Magnetization steps of spins 1/2 on a 12-site fragment of the body-centred cubic lattice

All 12 sites have spin s = 1/2. H = Σ J Sᵢ·Sⱼ over 14 bonds:
J = 1 on 1–4, 2–5, 2–6, 3–7, 3–8, 4–5, 4–8, 5–9, 5–10, 6–10, 7–11, 8–9, 8–11, 9–12
Bound the lowest energy E(S) of each total spin. With M the total Sᶻ, which M are provably the ground state's in H − hM?

Bounds on E(S) are rounded outwards (lower ones down, upper ones up). Gaps, steps and percentages come from the printed numbers.

The polarized state has E(6) = 14×0.25 = 3.5. A magnon Σ uᵢS⁻ᵢ lowers this by ε if εuᵢ = Σⱼ J sⱼ(uᵢ − uⱼ). Here Σⱼ J sⱼ is 0.5 on {1,12}, 1 on {2,3,6,7,10,11}, 1.5 on {4,9} and 2 on {5,8}, which leads to ε(ε − 1)³(ε − 3)(ε² − 2ε + 1/2)²(ε³ − 4ε² + 4ε − 1/2) = 0. The largest ε is 3. Magnons are bosons whose hard cores and SᶻSᶻ repulsion (J > 0) only raise the energy, so E(6 − k) ≥ 3.5 − 3k, and ε is the saturation field. A mode with this ε has u = 7 on {5,8}, 1 on {1,6,7,12}, −2 on {2,3,10,11} and −5 on {4,9}.

For S = 4, split H − (7/3)M into solvable pieces and their symmetry images, whose minima add up to a lower bound. S(A) sums the spins on the sites A, and a ⊗ b → c gives the sizes of two spins and of their sum. M′ is a piece's own M:
  S₁·S₄ − M′ is least at 1/2 ⊗ 1/2 → 0: −3/4 − 1×0 = −3/4; likewise S₉·S₁₂
  S₂·S₆ − M′ is least at 1/2 ⊗ 1/2 → 0: −3/4 − 1×0 = −3/4; likewise S₃·S₇, S₆·S₁₀ and S₇·S₁₁
  (1/9) S₅·S(2,4) − (1/6)M′ is least at 1/2 ⊗ 1 → 1/2: (1/9)×(−1) − (1/6)×(1/2) = −7/36 [8 images]
  (2/3) S₅·S(2,10) − M′ is least at 1/2 ⊗ 1 → 1/2: (2/3)×(−1) − 1×(1/2) = −7/6; likewise S₈·S(3,11)
  (1/9) S₅·S(2,4,9,10) is least at 1/2 ⊗ 2 → 3/2: (1/9)×(−3/2) = −1/6; likewise S₈·S(3,4,9,11)
  (2/3) S(4,9)·S(5,8) − (2/3)M′ is least at 1 ⊗ 1 → 0: (2/3)×(−2) − (2/3)×0 = −4/3
Bonds in several pieces get their full J: 2/3 + 3×1/9 = 1 on 2–5, 4–5 (and bonds equivalent by symmetry). The pieces' fields total 1 on 1, 12; 2×1 + 2×1/6 = 7/3 on 2, 3, 10, 11; 1 + 2/3 + 4×1/6 = 7/3 on 4, 5, 8, 9; 2×1 = 2 on 6, 7. The field missing on single spins costs at most 2×(4/3)×(1/2) + 2×(1/3)×(1/2) = 5/3. The sum is −2×3/4 − 4×3/4 − 8×7/36 − 2×7/6 − 2×1/6 − 4/3 − 5/3 = −211/18, so at M = S, E(S) ≥ −211/18 + (7/3)S.

A moment bound minimizes ⟨H⟩ requiring only ⟨O†O⟩ ≥ 0 for spin polynomials O of a given degree (at degree 3, scalars and vectors on connected sites), and that S² acts as S(S+1) in the moments used. From degree 2 it also uses two facts about a sector's lowest state: ⟨[H, Sᵢ·Sⱼ×Sₖ]⟩ = 0, and ⟨[O, [H, O]]⟩ ≥ 0 for O = Σ c Sᵢ·Sⱼ. At S = 4 the sizes are 20 (<0.1 s), 262 (0.2 s) and 408 (0.4 s) moments. Certified bounds on E(S), with the pieces retuned for each S:
S | multiplets | magnons ≥ | pieces ≥ | degree 1 ≥ | degree 2 ≥ | degree 3 ≥ | trial ≤
5 | 11 | 0.500 | 0.166 | −5.902 | 0.499 | 0.499 | 0.500
4 | 54 | −2.500 | −2.389 | −7.567 | −1.886 | −1.869 | −1.862
3 | 154 | −5.500 | −4.250 | −8.822 | −3.457 | −3.389 | −3.346
2 | 275 | −8.500 | −5.500 | −9.701 | −4.742 | −4.680 | −4.651
1 | 297 | −11.500 | −6.000 | −10.245 | −5.502 | −5.432 | −5.404
0 | 132 | −14.500 | −6.500 | −10.501 | −5.912 | −5.909 | −5.908

Relative to the spectrum's width, about 3.5 + 5.908 = 9.408, the worst gaps to the trial energies are 91% for magnons (at S = 0), 9.6% for pieces (at S = 3), 68% for degree 1 (at S = 5), 1.2% for degree 2 (at S = 3) and 0.46% for degree 3 (at S = 3).

M = S is lowest wherever its trial energy − hS is below the lower bound − hS′ of every other spin S′. That proves these steps below saturation:
  M = 0 between h = 0 and −5.432 + 5.908 = 0.476
  M = 1 between h = −5.404 + 5.909 = 0.505 and −4.68 + 5.404 = 0.724
  M = 2 between h = −4.651 + 5.432 = 0.781 and −3.389 + 4.651 = 1.262
  M = 3 between h = −3.346 + 4.68 = 1.334 and −1.869 + 3.346 = 1.477
  M = 4 between h = −1.862 + 3.389 = 1.527 and 0.5 + 1.862 = 2.362
  M = 5 between h = 0.5 + 1.869 = 2.369 and 3.5 − 0.5 = 3
The widest of these, at 2/3 of the full M, spans 28% of the saturation field. The graph is bipartite, so Lieb–Mattis gives S = 0 at h = 0 without any numerics.